Ground-state conditions on ⟨X⟩ for the transverse-field Ising ferromagnet on the body-centred cubic lattice, h = 6

Spins 1/2 with Pauli matrices X, Y, Z sit on the infinite body-centred cubic lattice. Its 3D cell has one site (A), and A(1,0,0) is A shifted by (1,0,0) cells. Each cell's four bonds are equivalent, with J = −1: A–A(1,0,0), A–A(0,1,0), A–A(0,0,1), A–A(1,1,1).
H = Σ J ZᵢZⱼ − h Σ Xᵢ counts each bond once, with h = 6. Bound x, the mean of ⟨X⟩ over the sites, from both sides, for every periodic state that has the least energy per site, e.

Bounds and ranges are rounded outwards (lower ends down, upper ends up). Widths and percentages come from the printed numbers.

Let z be the mean of ⟨ZZ⟩ over the bonds and x that of ⟨X⟩ over the sites. Then e = −4z − 6x. A ground state is stationary, ⟨[H, O]⟩ = 0 for any local O. It is also stable, ⟨P†[H, P]⟩ ≥ 0, as no local operator P can lower its energy (Bratteli–Kishimoto–Robinson). Both conditions are linear in the state, so they survive averaging over symmetries.

Call A site 0 and its neighbours A(1,0,0), A(−1,0,0), A(0,1,0), A(0,−1,0), A(0,0,1), A(0,0,−1), A(1,1,1), A(−1,−1,−1) sites 1 to 8. Then
  [H, Z₀]/2i = 6Y₀
  [H, Y₀]/2i = −6Z₀ + X₀Z₁ + X₀Z₂ + X₀Z₃ + X₀Z₄ + X₀Z₅ + X₀Z₆ + X₀Z₇ + X₀Z₈
For P = aZ₀ + ibY₀, stability reads a²(6x) + 2ab(6) + b²(6x + 8z) ≥ 0 for all real a and b. So x > 0 and, since |⟨ZZ⟩| ≤ 1, the determinant gives 6x² + 8x ≥ 6. That alone proves x ≥ 0.535.
Stationarity of Y₀Z₁, with equivalent strings merged, is
  x + 6⟨Y₀Y₁⟩ − 6z + ⟨X₀Z₁Z₂⟩ + 3⟨X₀Z₁Z₃⟩ + 3⟨X₀Z₁Z₄⟩ = 0.

Any state bounds e from above. These repeat a unit along the given cell vectors, perhaps with commuting or disjoint gates on top, so that interval arithmetic can evaluate them on the infinite lattice.
optimized unit | repeated by | e ≤
one unentangled spin | (1,0,0) (0,1,0) (0,0,1) | −6.25 + 10⁻⁶
one spin with 4 commuting gates exp(−iθSᶻSᶻ), one a bond, in local axes | (1,0,0) (0,1,0) (0,0,1) | −6.2960
one 16-site cluster | (3,2,2) (1,0,−2) (0,2,0) | −6.2726
one 16-site cluster joined by four 4-site gates | (2,2,2) (2,−1,0) (1,2,−1) | −6.2841

The matrix ⟨P†Q⟩ over any list of operators is positive semidefinite in every state. A ground state averaged over symmetries keeps its energy, so entries can be equated under translations and 48 point operations, and many vanish or coincide by spin symmetries and time reversal. Optimizing over the remaining entries, or moments, is a semidefinite program, whose dual certificate is verified in interval arithmetic. The list is centred on A, with 1 included, and reach is the sum of an operator's sites' distances from the centre, in bonds. This positivity uses X, Y, Z to reach 3 (273); H's own bond strings to reach 3 (64); other Pauli strings on bonds to reach 1 (64). Stability uses X, Y, Z to reach 2 (105); bond strings to reach 1 (72). The equations come from those short products O of two listed operators whose commutator needs no new moment. Each row minimizes and maximizes x, and also e where no trial energy is assumed.
row | constraints | moments | equations | x | width, of the possible 2 | e | seconds for x
1 | positivity, and e at most the unentangled state's | 282 | 0 | 0.646 to 0.932 | 14% | ≥ −6.3238 | 2
2 | positivity, and e at most the best trial state's | 282 | 0 | 0.701 to 0.877 | 8.8% | ≥ −6.3238 | 2
3 | positivity and stationarity, with no trial state | 282 | 7 | −0.968 to 0.968 | 97% | −6.3236 to 6.3236 | 2
4 | row 3, and stability for P on one site | 282 | 7 | 0.737 to 0.968 | 12% | −6.3236 to −6.0053 | 3
5 | row 3, and stability for sums of one-site operators | 297 | 13 | 0.755 to 0.963 | 10% | −6.3236 to −6.1439 | 3
6 | row 5, with bond strings in those sums | 654 | 58 | 0.775 to 0.962 | 9.4% | −6.3177 to −6.1781 | 5
7 | row 6 without stationarity | 654 | 0 | 0.771 to 0.968 | 9.9% | −6.3224 to −6.1737 | 4
8 | row 6, and e at most the best trial state's | 654 | 58 | 0.775 to 0.833 | 2.9% | ≥ −6.3177 | 4
9 | row 8 with longer lists | 795 | 58 | 0.775 to 0.832 | 2.9% | ≥ −6.3177 | 11

A row inherits any bound of a row whose constraints it includes, where that is tighter than its own solve gave. Row 9 takes H's own bond strings to reach 5 (216) for positivity. The trial energy alone (row 2) leaves a window of 0.176, stability and stationarity alone (row 6) leave 0.187, and together (row 8) they leave 0.058. With no wavefunction at all, the conditions prove e ≤ −6.1781, which is weaker than even the unentangled state.

The rows' certificates aren't printed. Row 6 gives the best lower bound on e, and a trial state the best upper one. So −6.3177 ≤ e ≤ −6.2960, which is 0.0460 to 0.0677 below the unentangled state's −6.25. Quantum Monte Carlo on 1000 sites at temperature 1/10 gives an uncertified −6.3024 ± 0.0023.
The result is 0.775 ≤ x ≤ 0.832, from row 9. The unentangled state has 0.750, which is ruled out, and the best trial state has 0.781. Row 8 also bounds other symmetry-averaged means:
mean | proved range
z | 0.325 to 0.414
ZZ on A–A(1,1,0) (2 steps apart) | 0.298 to 0.394
ZZ on A–A(1,−1,0) (2 steps apart) | 0.285 to 0.391
ZZ on A–A(2,1,0) (3 steps apart) | 0.278 to 0.390
ZZ on A–A(2,−1,0) (3 steps apart) | 0.264 to 0.390
ZZ on A–A(2,2,0) (4 steps apart) | 0.262 to 0.399

At other fields, row 6 needs no trial state to give:
h | x | e | width of e's range, relative to its lower end
2 | 0.251 to 0.789 | −4.2510 to −2.3338 | 45%
4 | 0.508 to 0.907 | −5.0143 to −4.2516 | 15%
8 | 0.971 to 0.981 | −8.1393 to −8.1328 | 0.080%
10 | 0.987 to 0.989 | −10.1058 to −10.1044 | 0.014%
14 | 0.994 to 0.995 | −14.0734 to −14.0730 | 0.0028%